14 s and d bosons between the U(5) and O(6) limits: the lowest L = 4 level

In the interacting boson model of a nucleus, 14 bosons occupy one s and five d states. With n_d the number of d bosons, d̃_m = (−1)^m d_(−m) and T_k = [d† × d̃] coupled to rank k,
H = 30 n_d − Q·Q, Q = d†s + s†d̃,
in units of the quadrupole strength. Bound E, the lowest energy with angular momentum L = 4.

After allowing for any numerical error, bounds are rounded outwards (lower ones down, upper ones up), and gaps come from the printed numbers. In the pair matrices, diagonal elements are rounded down, and the others away from zero.

Q is a generator of O(6), and Q·Q = σ(σ + 4) − τ(τ + 3) in the labels of O(6) and O(5). So at L = 4, H = f − σ(σ + 4), with f = 30 n_d + τ(τ + 3), and E is at least the sum of the parts' minima. This L allows τ = 2, 3, 4, 5, 6, … with n_d = τ, τ + 2, …, and f is least at n_d = 2, τ = 2. With σ ≤ 14, E ≥ 70 − 252 ≥ −182.00. The two parts both conserve τ, and together are tridiagonal in n_d, since σ(σ + 4) = 14·18 − P†P with P = d̃·d̃ − s². At τ = 2 the diagonal is (−50, −14, 38, 106, 190, 290, 406) and the off-diagonal −(√2376, √3960, √4368, √3600, √2040, √456), with no eigenvalue below −98.21. Next, τ = 3 has none below −76.31, τ = 4 none below −50.17 and τ = 5 none below −20.06, nor do the remaining τ. So E ≥ −98.21, which is sharp up to rounding, as these matrices are all of H.

H is also a sum over 91 pairs, once one-body terms are shared among 13 partners. On the pair states (s², d²) of spin 0, (sd, d²) of spin 2 and d² of spin 4, the pair Hamiltonian, rounded so that its lowest eigenvalues can only fall, is [−0.7693, −4.4722; −4.4722, 4.4615], [−0.1539, 0; 0, 4.4615] and 4.4615, with lowest eigenvalues ≥ −3.3348, −0.1539 and 4.4615. So E ≥ 91·(−3.3348) ≥ −303.47. Fixing ⟨L·L⟩ = 20 gives −178.54. That optimum is no state, since its unrounded moments give ⟨|d†s − s†d̃|²⟩ ≈ −140 and ⟨T₃·T₃⟩ ≈ −13.

Squares of one-body operators can't be negative, so they can be subtracted from H first, as can any multiple of L·L − 20, which vanishes in this sector. The best choice, rounded, is O₁†·O₁ + 4.45 T₃·T₃ + 0.445 (L·L − 20), with O₁ = −0.35 d†s + 0.62 s†d̃. The pair matrices become [−0.7657, −3.5017; −3.5017, 20.9309], [−1.3243, 0; 0, −1.3191] and −1.3191, with lowest eigenvalues ≥ −1.3169, −1.3243 and −1.3191. So E ≥ 91·(−1.3243) ≥ −120.52. Unrounded, the bound is −120.01. Reoptimized, it falls to −138.86 without the squares of rank 2 and −123.68 without T₃·T₃, while any other one kind can be left out to these digits.

The lowest L = 4 states of the three symmetry limits, and diagonalization (508 states), give upper bounds. The relaxations' moments are uncertified.
source | bound on E | ⟨n_d⟩ | ⟨n_d²⟩ | ⟨Q·Q⟩
U(5) vibrator | ≤ −49.99 | 2.00 | 4.00 | 110.00
O(6) γ-soft rotor | ≤ −49.99 | 6.40 | 44.54 | 242.00
SU(3) rotor | ≤ 68.22 | 9.11 | 86.23 | 205.12
diagonalization | ≤ −98.20 | 3.46 | 14.22 | 202.10
with squares (30 ms) | ≥ −120.01 | 2.50 | 12.35 | 194.89
pairs and L·L (30 ms) | ≥ −178.54 | 2.67 | 37.45 | 258.78
So −98.21 ≤ E ≤ −98.20, with the lower bound from the tridiagonal matrices. Relative to the quadrupole energy 202.10, the gaps are 41% for the separate Casimirs, 40% for pairs with ⟨L·L⟩ fixed and 11% with squares. Those last two fix only the mean of L·L, and mixing 5/203 of the true L = 28 level into the L = 0 one meets that at the energy (5/203)·406.00 + (198/203)·(−127.76) ≈ −114.61, which no positivity condition could exclude.

Two lower bounds and the upper bound, for even L up to 8:
L | tridiagonal | with squares | E ≤
0 | −127.77 | −128.91 | −127.76
2 | −115.52 | −126.24 | −115.51
4 | −98.21 | −120.01 | −98.20
6 | −76.31 | −109.03 | −76.30
8 | −50.17 | −89.50 | −50.16
E(2) − E(0) lies between 12.24 and 12.26, and the ratio [E(4) − E(0)]/[E(2) − E(0)] between 2.41 and 2.42, which excludes a harmonic vibrator's 2 and a rigid rotor's 10/3.